Inner projections for two particles in a two-dimensional trap, with van der Waals repulsion

Two particles in ℝ² have H = ½(p₁² + p₂² + r₁² + r₂²) + V in oscillator units, with V = 2000/r⁶ at distance r. E is the second level with relative angular momentum 5 (as for polarized fermions) and an unexcited centre of mass.

Bounds are rounded outwards (lower ones down, upper ones up). Gaps come from the printed numbers.

Write the state as f(r) times the free r⁵ exp(−r²/4). On f, H = 7 + K + V, and means ⟨…⟩ have the weight r¹¹ exp(−r²/2). Here Krᵏ = k rᵏ − k(k + 10) rᵏ⁻², so Kr = −11/r + r, Kr² = −24 + 2r² and Kr³ = −39r + 3r³. Its levels are 0, 2, 4, 6, … ⟨Krᵏ⟩ = 0 and ⟨r⟩ = μ = (693/256)√(π/2) ≈ 3.392761 give ⟨r⁻¹⟩ = (1/11)μ, ⟨r²⟩ = 12, ⟨r³⟩ = 13μ, ⟨r⁴⟩ = 168, ⟨r⁵⟩ = 195μ, ⟨r⁶⟩ = 2688, ⟨r⁷⟩ = 3315μ, ⟨r⁸⟩ = 48384, ⟨r⁹⟩ = 62985μ, ⟨r¹⁰⟩ = 967680, ⟨r¹¹⟩ = 1322685μ and ⟨r¹²⟩ = 21288960.

Schwarz's inequality gives V ≥ |g⟩⟨g|/⟨g²/V⟩ for any g. Choosing g = (K − ε)f makes this weaker repulsion solvable: it lifts as many of K's levels above ε as the quadratic form G = ⟨fg⟩ + ⟨g²/V⟩ has negative directions. Try f = 1 − (1/12)r², with Kf = 2 − (1/6)r² and 1/V = r⁶/2000:
⟨f²⟩ = ⟨1 − (1/6)r² + (1/144)r⁴⟩ = 1 − 2 + 7/6 = 1/6
⟨r⁶f²⟩ = ⟨r⁶ − (1/6)r⁸ + (1/144)r¹⁰⟩ = 2688 − 8064 + 6720 = 1344.
So G = (84/125)(ε − 2)² − (1/6)(ε − 2), negative from 2.000 to 2.248. Hence E − 7 ≥ 2.248.

At ε = 3.627, one of two levels must be lifted:
f = 1 − 1.604r + 0.7584r² − 0.1032r³
g = 17.644/r − 21.8286 + 8.238508r − 1.2339168r² + 0.0647064r³
⟨fg⟩ ≈ −0.0762371
⟨g²/V⟩ ≈ 0.0762210.
G ≈ −0.0000161 < 0, so E − 7 ≥ 3.627. Bazley's projection on 2, 3, 4, 8 and 16 of K's eigenfunctions gives 2.781, 3.571, 3.595, 3.6271 and 3.63372.

Building f from the first n of 1, r, r², …, with Rayleigh–Ritz in the same, encloses E − 7. Gaps are relative to V's shift of this level, about 1.63.
n | lower | upper | gap | time
3 | 3.14 | 5.02 | 115% | 10 ms
4 | 3.627 | 3.664 | 2.3% | 10 ms
6 | 3.6309 | 3.6375 | 0.40% | 20 ms
8 | 3.6331 | 3.6349 | 0.11% | 30 ms
12 | 3.63387 | 3.63399 | 0.0074% | 50 ms
16 | 3.6339204 | 3.6339296 | 0.00056% | 0.10 s
24 | 3.63392470 | 3.63392485 | 9.2×10⁻⁶% | 0.25 s
So 10.63392470 ≤ E ≤ 10.63392485.